Weighted cluster bounds for the Hubbard model on the trimerized chain at n = 1

Spin-½ electrons move on an infinite one-dimensional lattice with sites A, B and C in each cell. Each cell's bonds, with the far end's cell offset in brackets, are of two types:
  α (in trimers): A–B, B–C, with t = 1
  β (between trimers): C–A(1), with t = 0.8
Each site has two bonds.

  H = −Σ_bonds t T_ij + Σ_sites (U/2) q_i²,

with T_ij = Σ_σ (c†_iσ c_jσ + h.c.) and q_i = n_i − 1. Here U = 2. There is n = 1 electron per site, and e is the ground-state energy per site. How well do clusters of 2 to 7 sites, and stars, bound e from below?

Bounds are rounded outwards (lower ones down, upper ones up), and levels are rounded down unless marked “about”. Unless stated otherwise, gaps and percentages come from the printed numbers.

Single bonds. Sharing each site's terms equally among its bonds writes H as a sum of two-site operators h.
  α, 2 per cell (1 = A, 2 = B): h = −T_12 + 0.5(q_1² + q_2²). Its covalent and even ionic singlets form [[0, −2], [−2, 1]]. With N = 0 to 4 electrons the lowest levels are 1, −0.5, 0.5 − 0.5√17 ≥ −1.5616, −0.5 and 1.
  β, 1 per cell (1 = C, 2 = A): h = −0.8 T_12 + 0.5(q_1² + q_2²). Its covalent and even ionic singlets form [[0, −1.6], [−1.6, 1]]. The levels are 1, −0.3, 0.5 − 0.1√281 ≥ −1.1764, −0.3 and 1.
The minima add, so e ≥ [2 × (−1.5616) − 1.1764]/3 = −1.4332.

Stars. Give each site its own terms and half of each of its bonds. Its neighbours then enter through a single orbital 2, with hopping ½√(Σt²).
  A and C: Σt² = 1² + 0.8², so h = −√0.41 T_12 + q_1², with lowest levels 1, 0.5 − 0.1√66 ≥ −0.3125, 0.5 − 0.3√21 ≥ −0.8748, 0.5 − 0.1√66 ≥ −0.3125 and 1 for N = 0 to 4.
  B: Σt² = 2 × 1², so h = −√0.5 T_12 + q_1², with lowest levels 1, 0.5 − 0.5√3 ≥ −0.3661, −1, 0.5 − 0.5√3 ≥ −0.3661 and 1 for N = 0 to 4.
So e ≥ [2 × (−0.8748) − 1.0000]/3 ≥ −0.9166.

Upper bounds come from trial states. Uncorrelated sites, filled at random so as to minimize just the on-site terms, have energy 0. A Hartree–Fock state in a doubled cell (local spins up to 0.21, hardly any net spin) gives e ≤ −0.7062. Matrix-product states of bond dimension 16, 40 and 100 give e ≤ −0.7647, −0.7686 and −0.7690. A gap is the distance from a lower bound to −0.7690, relative to the energy 0.7690 gained over the uncorrelated sites.

Anderson's clusters. Averaging a ground state over the lattice's symmetries keeps its energy and gives equivalent terms equal means. The equivalent sites are A ~ C. So if a cluster operator h has the same total coefficient, for each type of term, as one cell of H, then 3e = ⟨h⟩, which is at least the lowest level λ of h over all sectors of particle number and Sᶻ. Particle–hole symmetry makes a chemical potential unnecessary. A cluster's means refer to the lowest state of h, or to a mixture if there are several. The table gives the lower bound on e when each total is shared equally, and when the shares are optimized. Sites are named by position, so B1 is site B of cell 1.
row | sites | bonds | largest sector | equal weights | optimized | gap | seconds
(a) | B0 C0 A1 | 1α 1β | 9 | −1.1115 | −1.0152 | 32% | <0.1
(b) | B0 C0 A1 B1 | 2α 1β | 36 | −1.0128 | −1.0128 | 32% | <0.1
(c) | A0 B0 C0 A1 B1 | 3α 1β | 100 | −0.8753 | −0.8262 | 7.4% | 0.2
(d) | A0 B0 C0 A1 B1 C1 | 4α 1β | 400 | −0.9173 | −0.8204 | 6.7% | 0.2
(e) | B0 C0 A1 B1 C1 A2 B2 | 4α 2β | 1225 | −0.8699 | −0.8011 | 4.2% | 0.8
With equal weights (d) loses to some smaller cluster. Optimized, (c) with 5 sites beats every equal-weight row.

Number the sites as listed, from 1. Row (a) has bonds α 12, β 23. Its optimized weights round to
  h = −2 T_12 − 0.8 T_23 + 2.02 q_2² − 0.02 q_3² + q_1².
With 0, 1, 2, … electrons the lowest levels are about 3.00, −0.68, −3.045, −3.046, −3.045, −0.68, 3.00. The proved minimum gives e ≥ −3.0456/3 = −1.0152.

Row (c) has bonds α 12 23 45, β 34. Its optimized weights round to
  h = −0.58 T_12 − 1.05 T_23 − 0.37 T_45 − 0.8 T_34 + 0.09 q_1² + 1.12 q_3² + 0.79 q_4² + 1.07 q_2² − 0.07 q_5².
The levels are about 3.00, 0.57, −1.28, −2.05, −2.478, −2.478, −2.478, −2.05, −1.28, 0.57, 3.00. The proved minimum gives e ≥ −2.4784/3 ≥ −0.8262.

Row (d) has bonds α 12 23 45 56, β 34. Its optimized weights round to
  h = −0.57(T_12 + T_56)/2 − 1.43(T_23 + T_45)/2 − 0.8 T_34 + 0.13(q_1² + q_6²)/2 + 1.87(q_3² + q_4²)/2 + (q_2² + q_5²)/2.
The levels are about 3.00, 0.93, −0.71, −1.55, −2.21, −2.35, −2.461, −2.35, −2.21, −1.55, −0.71, 0.93, 3.00. The proved minimum gives e ≥ −2.4612/3 = −0.8204.

Row (e) has bonds α 12 34 45 67, β 23 56. In its certificate, h is the sum over rows of the coefficient times the average of the operators.
operators | equal share | mean at equal shares (uncertified) | optimized coefficient, rounded
T_ij on α bonds, total −2:
  T_12, T_67 | 1/2 | 1.68 | −0.3
  T_34, T_45 | 1/2 | 1.28 | −1.7
q_i² on A and C, total 2:
  q_2², q_6² | 1/2 | 0.35 | 0.63
  q_3², q_5² | 1/2 | 0.30 | 1.37
q_i² on B, total 1:
  q_1², q_7² | 2/3 | 0.31 | −0.02
  q_4² | 1/3 | 0.38 | 1.02
The terms that leave no choice add −0.8(T_23 + T_56)/2.
The levels are about 3.00, 0.89, −0.71, −1.47, −2.03, −2.28, −2.402, −2.403, −2.402, −2.28, −2.03, −1.47, −0.71, 0.89, 3.00. The proved minimum gives e ≥ −2.4032/3 ≥ −0.8011. Equal weights let ⟨T_12⟩ exceed ⟨T_34⟩ by 0.40, and the optimum brings both to about 1.28.

Reweighting (e) gains 0.0688, or 68% of its gap at equal weights. By the unrounded bounds of separate runs, reweighting only T_ij gives 46% of that gain and only q_i² gives 13%.

The gap 0.0321 of (e) splits among the terms of H by the difference of their uncertified means:
term | coefficient per site | mean in the bound | in the best trial state | part of the gap
T_ij on α bonds | −2/3 | 1.2761 | 1.2352 | 0.027
T_ij on β bonds | −4/15 | 1.1094 | 1.0585 | 0.014
q_i² on A and C | 2/3 | 0.3422 | 0.3290 | −0.009
q_i² on B | 1/3 | 0.3523 | 0.3522 | −0.00003

Result: −0.8011 ≤ e ≤ −0.7690, a gap of 4.2%. The lower bound comes from row (e), as worked above. The best mean-field energy found, −0.7062, is too high by 0.0628 to 0.0949.